Eight pairs in 24 random-matrix levels, with constant pairing

A grain has 24 twofold levels at ε₁, …, ε₂₄ = 0, 0.5, 2.1, 3, 4.1, 5.8, 6.7, 8, 8.6, 9.7, 10.3, 11.6, 12.8, 13.9, 14.2, 15.5, 17.5, 17.7, 18.4, 19.4, 20.1, 20.7, 22.2, 23. With b_i† creating a pair in level i and n_i = b_i†b_i = 0 or 1, H = Σ 2ε_i n_i − Σ G_ij b_i†b_j, where G_ij = 0.8 for all i and j. Bound the lowest energy E of 16 electrons that are all paired (735,471 states).

Bounds are rounded outwards (lower ones down, upper ones up). Gaps come from the printed numbers.

The best single filling of eight levels gives E ≤ 60.4 − 6.4 = 54. Second-order perturbation theory lowers that by 0.8²/1.2 + 0.8²/3.4 + 0.8²/3.8 + 0.8²/4.6 + … (128 terms) ≈ 4.956, to 49.044, which the bounds below show to be over E. ⟨H⟩ is linear in the positive matrix P_ij = ⟨b_i†b_j⟩ of trace 8, and a single pair's energies are ≥ −5.14, 0.48, 2.84, 5.21, …, so E ≥ 8·(−5.14) = −41.12. Yang's cap of 8·17/24 = 17/3 on P's eigenvalues gives E ≥ (17/3)·(−5.14) + (7/3)·0.48 ≥ −28.01.

Projected BCS gives E ≤ 30.116, a gain of 23.884 on the single filling, and gaps are shares of that. Minimizing ⟨H⟩ under more and more conditions that every state obeys (⪰ 0 marks a Gram matrix) gives lower bounds:
(1) P ⪰ 0, ⟨n_i⟩ ≤ 1 and Σ⟨n_i⟩ = 8 (300 moments, 0.1 s): E ≥ −32.107, gap 261%. This optimum has |P(1,2)| = 1.00, above √((1 − ⟨n₁⟩)(1 − ⟨n₂⟩)) = √((1 − 1.00)(1 − 1.00)), which (2) forbids.
(2) Holes, ⟨b_i b_j†⟩ ⪰ 0 (300 moments, 0.1 s): E ≥ −4.196, gap 144%.
(3) Positive density matrices for all 276 sets of two levels (576 moments, 0.6 s): E ≥ −4.196, no gain to these digits.
(4) ⟨n_i n_j⟩ ⪰ 0 and Σ_j ⟨n_i n_j⟩ = 8⟨n_i⟩ (576 moments, 0.7 s): E ≥ 29.285, gap 3.5%.
(5) The 48 matrices ⟨m b_i†b_j + (1 − m) b_j b_i†⟩ ⪰ 0, with m = n_k or 1 − n_k and i, j ≠ k (576 moments, 1 s): E ≥ 29.285, no gain to these digits.
At (5), dropping (2) gives 29.249, (3) gives −2.062 and (4) gives 15.203.

Some of the moments at some of these optima (uncertified), beside the trial states':
optimum | (1) | (2) | (4) | projected BCS
⟨n₁⟩ | 1.00 | 0.50 | 0.87 | 0.87
⟨n₅⟩ | 1.00 | 0.50 | 0.74 | 0.73
⟨n₆⟩ | 0.56 | 0.50 | 0.64 | 0.62
⟨n₇⟩ | 0.43 | 0.50 | 0.57 | 0.56
⟨n₈⟩ | 0.31 | 0.50 | 0.45 | 0.45
⟨n₉⟩ | 0.27 | 0.50 | 0.40 | 0.41
⟨n₁₀⟩ | 0.22 | 0.50 | 0.32 | 0.33
⟨n₁₁⟩ | 0.19 | 0.50 | 0.28 | 0.29
⟨n₁₂⟩ | 0.15 | 0.47 | 0.22 | 0.23
⟨n₂₄⟩ | 0.04 | 0.08 | 0.04 | 0.04
P(8,1) | 0.56 | 0.50 | 0.16 | 0.18
P(8,7) | 0.36 | 0.50 | 0.29 | 0.27
P(8,9) | 0.29 | 0.50 | 0.30 | 0.26
P(8,10) | 0.26 | 0.50 | 0.27 | 0.25
P(8,24) | 0.11 | 0.20 | 0.10 | 0.11
P's top eigenvalue | 8.00 | 8.00 | 3.80 | 3.81

So E is 29.285 to 30.116, with the lower bound from step (4), whose own certificate isn't printed. Other sectors are bounded by separate runs of step (5) and of the trial states. With levels 8 and 9 blocked by single electrons (energy 8 + 8.6) and seven pairs in the rest, the total is 42.469 to 43.417. Breaking that pair changes the energy by 12.353 to 14.132, against 0.6 without interaction. With levels 7 and 9 blocked by single electrons (energy 6.7 + 8.6) and seven pairs in the rest, the total is 42.568 to 43.489. Breaking that pair changes the energy by 12.452 to 14.204, against 1.9 without interaction.